Is there a gap in a qubit chain with the moves 001 ↔ 100 and 011 ↔ 101 ↔ 110?

Each site of an infinite chain has the states |0⟩, |1⟩, and H = Σhᵢ, where hᵢ acts on 3 consecutive sites as P₁ + P₂ + (1/2)P₃, with orthogonal projectors on
P₁: 2|001⟩ − 3|100⟩
P₂: 3|011⟩ + 2|101⟩ − |110⟩
P₃: |111⟩
Bound Δ, the infimum of the positive spectrum over all finite defects and domain walls between zero-energy states.

All bounds are rounded outwards (lower ones down, upper ones up). The percentage width comes from the printed bounds, as does the percentage after “at least”, which is rounded down.

The moves conserve the count N(1). Up to period 3, the repeating pattern on which no term acts is 0.

Upper bounds. H maps a finite defect in such patterns only to other shapes and positions of it, and any positive level among these is at least Δ (z is the Bloch phase per step, tried at ±1). A search of hundreds of defects for low levels gave this example:
- …000 1 000… only hops, in steps of 2. On it 13H = 13 − 6z − 6z⁻¹. At z = 1 this is 1/13.

On 4 sites, h₁+h₂ splits the strings on which it acts into connected classes:
0001 0100 (and 1 more with this spectrum): [[4,−6], [−6,9]]/13, eigenvalues 0, 1
0011 0101 0110 1001 1010 1100: [[173,78,−39,−84,0,0], [78,52,−26,0,0,0], [−39,−26,130,0,78,−39], [−84,0,0,182,0,−84], [0,0,78,0,52,−26], [0,0,−39,−84,−26,139]]/182, characteristic polynomial x²(x − 1)²(33124x² − 66248x + 16357), eigenvalues 0 (×2), 0.289, 1 (×2), 1.71
0111 1011 1101 1110: [[16,6,−3,0], [6,13,4,−3], [−3,4,5,−2], [0,−3,−2,8]]/14, characteristic polynomial 784x⁴ − 2352x³ + 2204x² − 692x + 49, eigenvalues 0.0986, 0.438, 0.965, 1.50
1111: 1

On 5 sites, h₁+h₂+h₃ has these classes:
00001 00100 10000: [[4,−6,0], [−6,13,−6], [0,−6,9]]/13, eigenvalues 0, 7/13, 19/13
00010 01000: [[4,−6], [−6,9]]/13, eigenvalues 0, 1
the 10 strings connected to 00011: characteristic polynomial x²(13x − 7)²(x − 1)(13x − 19)²(16562x³ − 66248x² + 73666x − 16357), eigenvalues 0 (×2), 0.294, 7/13 (×2), 1, 19/13 (×2), …
the 10 strings connected to 00111: eigenvalues 0.0654, 0.106, 0.456, 0.663, …
01111 10111 11011 11101 11110: [[23,6,−3,0,0], [6,20,4,−3,0], [−3,4,14,4,−3], [0,−3,4,12,−2], [0,0,−3,−2,15]]/14, characteristic polynomial (14x − 17)(2x − 3)(196x³ − 644x² + 577x − 144), eigenvalues 0.425, 0.866, 17/14, 3/2, …
11111: 3/2

A short certificate, checked exactly, is M = 0.17{h₁,h₂} + 0.5{h₂,h₃} + 0.29{h₃,h₄} + 0.04{h₄,h₅} + 0.42{h₁,h₃} + 0.43{h₂,h₄} + 0.15{h₃,h₅} + 0.65{h₁,h₄} + 0.35{h₂,h₅} + {h₁,h₅} + ΣᵢΣ_P aᵢ(P) g(P) Pᵢ ≥ 0, where h = Σg(P) P:
projector | g | a₁, a₂, a₃, a₄, a₅ | g − Σa
P₁ | 1 | 0.2, 0.25, 0.3, 0.17, 0.05 | 0.03
P₂ | 1 | 0.05, 0.15, 0.4, 0.3, 0.07 | 0.03
P₃ | 1/2 | −0.13, 0, 0.25, 0.25, 0.1 | 0.03
The anticommutators have total weight 1 at each distance up to 4, as in H², and farther terms commute and have products ≥ 0. So the translates of M add up to at most H² − 0.03H, and Δ ≥ 0.03.

Lower bounds. Let εₘ be the least nonzero level of m consecutive terms with open ends. Terms more than 2 apart commute, so their products are ≥ 0, and ‖h‖ ≤ 1. Squaring the block and adding its translates, as Knabe did, then gives Δ ≥ (mεₘ − 2²)/(m − 2), which no length below makes positive. More flexibly, a semidefinite program makes Σᵢⱼhᵢhⱼ/(m − |i − j|) − γΣhᵢ/m + Y⊗1 − 1⊗Y ≥ 0 on the block, where Y acts on the excited states of m − 1 terms, within each class of strings that they connect. Over all translates Y cancels and only distant products are missing, so H² ≥ γH and Δ ≥ γ.
m | largest matrix | εₘ ≥ | in the class of | unknowns in Y | γ | seconds
3 | 10 | 0.0654 | 00111 | 23 | fails (≈ −0.21) | 0.03
4 | 20 | 0.0507 | 000111 | 111 | 0.0395 | 0.07
5 | 35 | 0.0398 | 0000111 | 449 | 0.0769230 | 0.2
6 | 70 | 0.0349 | 00000111 | – | not run | 0.02
7 | 126 | 0.0312 | 000000111 | – | not run | 0.05
8 | 252 | 0.0292 | 0000000111 | – | not run | 0.1

What mattered at m = 5. Each version of that inequality is limited by a worst block state (uncertified), whose products at distance 0, 1, … add up to about the best γ, in units of its energy. With Y = 0 it has 7, 3, 32, 8, 50% of its energy on successive terms, whereas Y forces equal shares.
version | % of its energy in the leading parts of h | products by distance | γ
Y = 0 | P₃: 45, P₁: 33, P₂: 22 | 0.775, −0.157, −0.981, 0.017, 0.025 | none
no products beyond distance 2 | P₁: 62, P₃: 26, P₂: 12 | 0.8693, −0.1567, −0.7006 | 0.0119
full | P₁: 100 | 1.0000, ≈0, −0.9231, ≈0, ≈0 | 0.0769230

So 0.0769230 ≤ Δ ≤ 1/13, a width of under 0.001% of the upper bound. The level ε₈ ≤ 0.0293, with <1, 1, 3, 4, 13, 18, 32, 29% of its energy on successive terms, lies at least 61% below Δ: the ends put it inside the bulk gap.